Cluster expansion of a lattice gas on the triangular lattice: how to share the energy among clusters

The infinite triangular lattice consists of the integer points (x, y), with metric R² = x² + xy + y². Each site has an occupation n = 0 or 1, and H = Σ V nᵢnⱼ + Σ W nᵢnⱼnₖ − Σ μ nᵢ, counting each pair once, with couplings labelled by symmetry class. W acts on every image of the equilateral triangle (0,0), (1,0), (0,1) (2 per site).

class | R² | example | pairs per site
1 | 1 | (0,0) to (1,0) | 3
2 | 3 | (0,0) to (1,1) | 3
3 | 4 | (0,0) to (2,0) | 3

Bound the ground-state energy per site, E₀, for (V₁, V₂, V₃, W, μ) = (3, 1, 1, −1, 17), (12, 5, 5, 2, 54) and (5, 1, 2, −1, 23).

Lower bounds given as decimals are rounded down. Gaps come from the printed bounds.

With spatial averages θ = ⟨n⟩, P = ⟨nᵢnⱼ⟩ and T = ⟨nᵢnⱼnₖ⟩, the energy per site is E = 3V₁P₁ + 3V₂P₂ + 3V₃P₃ + 2WT − μθ. If a cluster's energy ε averages to E over its symmetry images, then E₀ ≥ min ε. Equal shares divide each coefficient by the number of such terms in the cluster. Optimized shares, from a linear program, move weight between terms that are congruent under the lattice's symmetries. Consistent marginals also allow differences of congruent products that are not in H, which average to zero too. Every bound is checked exactly on all states. The clusters need not be nested, and a site's letter also stands for its value.

sites | cluster | terms in θ, P₁, P₂, P₃, T | states up to symmetry
7 | a (1,0), b (2,0), c (0,1), d (1,1), e (2,1), f (0,2), g (1,2) | 7, 12, 6, 3, 6 | 26
8 | a (1,−1), b (0,0), c (1,0), d (2,0), e (−1,1), f (0,1), g (1,1), k (0,2) | 8, 13, 7, 6, 6 | 84
10 | a (1,−1), b (2,−1), c (0,0), d (1,0), e (2,0), f (0,1), g (1,1), k (2,1), l (0,2), m (1,2) | 10, 19, 11, 8, 10 | 312
13 | a (2,−1), b (0,0), c (1,0), d (2,0), e (3,0), f (0,1), g (1,1), k (2,1), l (−1,2), m (0,2), o (1,2), p (2,2), r (0,3) | 13, 24, 18, 15, 12 | 828

The 7-site cluster can be checked by hand. The table below lists its states up to symmetry, with their sums of the terms in θ, P₁, P₂, P₃, T, and their energies.
For (3, 1, 1, −1, 17), equal shares for (θ, P₁, P₂, P₃, T) are (−17/7, 3/4, 1/2, 1, −1/3), which gives ε₁ ≥ −515/84. Adding −(1/21)(a + b + c + e + f + g) + (2/7)d − (5/84)(ab + ac + be + cf + eg + fg) + (5/84)(ad + bd + cd + de + df + dg) + (2/21)(abc + abe + acf + beg + cfg + efg) − (2/21)(ade + adf + bcd + bdg + cdg + def), which averages to 0, gives ε₁′ ≥ −83/14.
For (12, 5, 5, 2, 54), equal shares are (−54/7, 3, 5/2, 5, 2/3), which gives ε₂ ≥ −219/14. Adding (2/7)(a + b + c + e + f + g) − (12/7)d − (1/2)(ab + ac + be + cf + eg + fg) + (1/2)(ad + bd + cd + de + df + dg), which averages to 0, gives ε₂′ ≥ −207/14.
For (5, 1, 2, −1, 23), equal shares are (−23/7, 5/4, 1/2, 2, −1/3), which gives ε₃ ≥ −117/14. Adding (31/84)(a + b + c + e + f + g) − (31/14)d − (11/12)(ab + ac + be + cf + eg + fg) + (11/12)(ad + bd + cd + de + df + dg) + (1/3)(abc + abe + acf + beg + cfg + efg) − (1/3)(ade + adf + bcd + bdg + cdg + def), which averages to 0, gives ε₃′ ≥ −29/4.

abcdefg | sums of its terms | 84ε₁ | 42ε₁′ | 42ε₂ | 42ε₂′ | 84ε₃ | 12ε₃′
0000000 | 0, 0, 0, 0, 0 | 0 | 0 | 0 | 0 | 0 | 0
0000001 | 1, 0, 0, 0, 0 | −204 | −104 | −324 | −312 | −276 | −35
0000011 | 2, 1, 0, 0, 0 | −345 | −179 | −522 | −519 | −447 | −66
0000110 | 2, 0, 1, 0, 0 | −366 | −187 | −543 | −519 | −510 | −64
0000111 | 3, 2, 1, 0, 0 | −444 | −229 | −615 | −621 | −576 | −87
0001000 | 1, 0, 0, 0, 0 | −204 | −90 | −324 | −396 | −276 | −66
0001001 | 2, 1, 0, 0, 0 | −345 | −160 | −522 | −561 | −447 | −75
0001011 | 3, 3, 0, 0, 1 | −451 | −215 | −566 | −593 | −541 | −84
0001110 | 3, 2, 1, 0, 0 | −444 | −213 | −615 | −621 | −576 | −82
0001111 | 4, 5, 1, 0, 2 | −515 | −249 | −505 | −520 | −593 | −87
0010100 | 2, 0, 0, 1, 0 | −324 | −166 | −438 | −414 | −384 | −46
0010101 | 3, 1, 1, 1, 0 | −423 | −220 | −531 | −516 | −513 | −71
0010111 | 4, 3, 2, 1, 0 | −459 | −237 | −498 | −513 | −537 | −84
0011100 | 3, 2, 0, 1, 0 | −402 | −188 | −510 | −516 | −450 | −60
0011101 | 4, 4, 1, 1, 1 | −466 | −226 | −449 | −443 | −502 | −67
0011111 | 5, 7, 2, 1, 3 | −495 | −241 | −234 | −237 | −477 | −66
0110001 | 3, 0, 3, 0, 0 | −486 | −249 | −657 | −621 | −702 | −87
0110011 | 4, 2, 3, 1, 0 | −480 | −249 | −519 | −513 | −600 | −86
0110110 | 4, 2, 2, 2, 0 | −438 | −232 | −414 | −408 | −474 | −72
0110111 | 5, 4, 4, 2, 0 | −432 | −224 | −276 | −300 | −456 | −75
0111001 | 4, 3, 3, 0, 0 | −501 | −249 | −603 | −576 | −663 | −87
0111011 | 5, 6, 3, 1, 2 | −488 | −243 | −283 | −265 | −512 | −68
0111110 | 5, 6, 2, 2, 2 | −446 | −222 | −178 | −160 | −386 | −50
0111111 | 6, 9, 4, 2, 4 | −433 | −216 | 142 | 151 | −319 | −43
1110111 | 6, 6, 6, 3, 0 | −342 | −174 | 72 | 18 | −270 | −54
1111111 | 7, 12, 6, 3, 6 | −336 | −168 | 672 | 672 | −84 | −12

For (3, 1, 1, −1, 17), take vacancies only where x − y ≡ 0, 1 mod 5 (5-site cell). Its moments (θ, P₁, P₂, P₃, T) are (3/5, 1/3, 1/3, 4/15, 1/5), so E₀ ≤ −29/5. The table gives a lowest state of each cluster under equal shares, and its lower bounds. Gaps, in brackets, are relative to the ordering energy (a uniformly random configuration’s energy minus this one’s), −5 + 29/5 = 4/5. An entry “same” repeats the bound to its left.

sites | lowest state | equal | optimized | marginals
7 | 0001111 | −515/84 (41%) | −131/22 (19%) | −83/14 (16%)
8 | 10011001 | −93/14 (105%) | −29/5 | same
10 | 1110000111 | −7.010 (151%) | −29/5 | same
13 | 1100101010011 | −93/13 (169%) | −29/5 | same

So E₀ = −29/5. On 7 sites equal shares pick 0001111, which, averaged over the cluster's symmetries, gives ⟨d⟩ = 1 but ⟨a⟩ = 1/2, although these are congruent. On 7 sites optimized shares still allow 0001111 (6/11), 0110001 (2/11) and 0110011 (3/11), which give ⟨ade⟩ = 1/11 but ⟨abc⟩ = 3/22.

For (12, 5, 5, 2, 54), take particles only where x − y ≡ 0, 1 mod 5 (5-site cell). Its moments are (2/5, 2/15, 2/15, 1/15, 0), so E₀ ≤ −69/5. Gaps, in brackets, are relative to the ordering energy, −10 + 69/5 = 19/5.

sites | lowest state | equal | optimized | marginals
7 | 0110001 | −219/14 (48%) | −207/14 (26%) | same
8 | 10011001 | −124/7 (103%) | −97/7 (1.5%) | −69/5
10 | 1110000111 | −18.344 (120%) | −787/57 (0.18%) | −69/5
13 | 1100100010011 | −259/13 (161%) | −69/5 | same

So E₀ = −69/5. On 8 sites optimized shares still allow 00011011 (4/21), 00011110 (8/21), 00101101 (2/21), 00111100 (2/21), 01000110 (4/21) and 10011001 (1/21), which give ⟨bcg⟩ = 2/21 but ⟨acd⟩ = 1/21.

For (5, 1, 2, −1, 23), take particles only where x − y ≡ 0, 1 mod 4 (4-site cell). Its moments are (1/2, 1/6, 1/3, 1/6, 0), so E₀ ≤ −7. Gaps, in brackets, are relative to the ordering energy, −23/4 + 7 = 5/4.

sites | lowest state | equal | optimized | marginals
7 | 0110001 | −117/14 (109%) | −22/3 (27%) | −29/4 (20%)
8 | 10011001 | −121/14 (131%) | −7 | same
10 | 1110000111 | −8.597 (128%) | −7 | same
13 | 1100101010011 | −135/13 (271%) | −7 | same

So E₀ = −7.

The linear programs for the two largest clusters took 0.2 s on 10 sites and 0.5 s on 13 sites.